An electron outside a charged metal sphere

The sphere has radius a = 3 and charge 2, and the electron has ℓ = 4. At height z, with the centrifugal term included, v = 0.25/z − 0.25/(z + 6) − 11.5/(z + 3)² + 2/(z + 3). In atomic units H = −½ d²/dz² + V on the continuum z > 0, with a hard wall at 0 and V = −v. Enclose E, the second level.

Bounds are rounded outwards (lower ones down, upper ones up). Gaps come from the printed numbers.

Near 0, v ≈ 0.25/z − 47/72, and far out v ≈ 2/(z + 3) − 10/(z + 3)² + 13.5/(z + 3)⁴.

Some values, each from the unrounded v:
z | z·v | V
0.6 | 0.0282 | −0.0470
2 | 0.0675 | −0.0338
5 | 0.488 | −0.0976
9 | 0.881 | −0.0979
10 | 0.952 | −0.0952
20 | 1.36 | −0.0681
30 | 1.54 | −0.0514
50 | 1.71 | −0.0342
90 | 1.83 | −0.0203

Temple's E ≥ ⟨H⟩ − variance/(ρ − ⟨H⟩) needs a floor ρ under all but two levels. Counting nodes in a staircase below V gives ρ = −0.0424.

Lehmann's and Ritz's bounds from z (1 + (α − 0.25)z)exp(−αz), with a geometric sequence of α chosen afresh in each row. The moments (uncertified) are Ritz's, and the variance is that of the mixture with the highest Temple bound. Gaps are relative to the binding at the best upper bound.
functions | first α | ratio | ⟨z⟩ | ⟨v⟩ | variance | lower | upper | gap/binding | seconds, given the α
2 | 0.089 | 3 | 19.1 | 0.0656 | – | no bound | −0.04176 | – | 0.02
3 | 0.17 | 1.3 | 20.3 | 0.0685 | 7.7e-6 | −0.05661 | −0.05604 | 0.010 | 0.03
4 | 0.2 | 1.2 | 19.2 | 0.0703 | 1.2e-5 | −0.05652 | −0.05604 | 0.0085 | 0.03
6 | 0.2 | 1.2 | 18.6 | 0.0715 | 2.8e-7 | −0.056370 | −0.056350 | 3.5e-4 | 0.04
9 | 0.2 | 1.2 | 18.6 | 0.0715 | 5.5e-9 | −0.05635070 | −0.05635031 | 6.9e-6 | 0.05
13 | 0.2 | 1.2 | 18.6 | 0.0715 | 1.6e-10 | −0.0563503306 | −0.0563503217 | 1.6e-7 | 0.07

So −0.0563503306 ≤ E ≤ −0.0563503217. Half of the variance comes from z < 18 with three functions, and from z < 47 with 13. The state is bound by about 1530 meV, 0.98 nm above the wall on average.

Some low levels:
level | lower | upper
1 | −0.081275 | −0.081274
2 | −0.056351 | −0.056350
3 | −0.041331 | −0.041330
4 | −0.031599 | −0.031598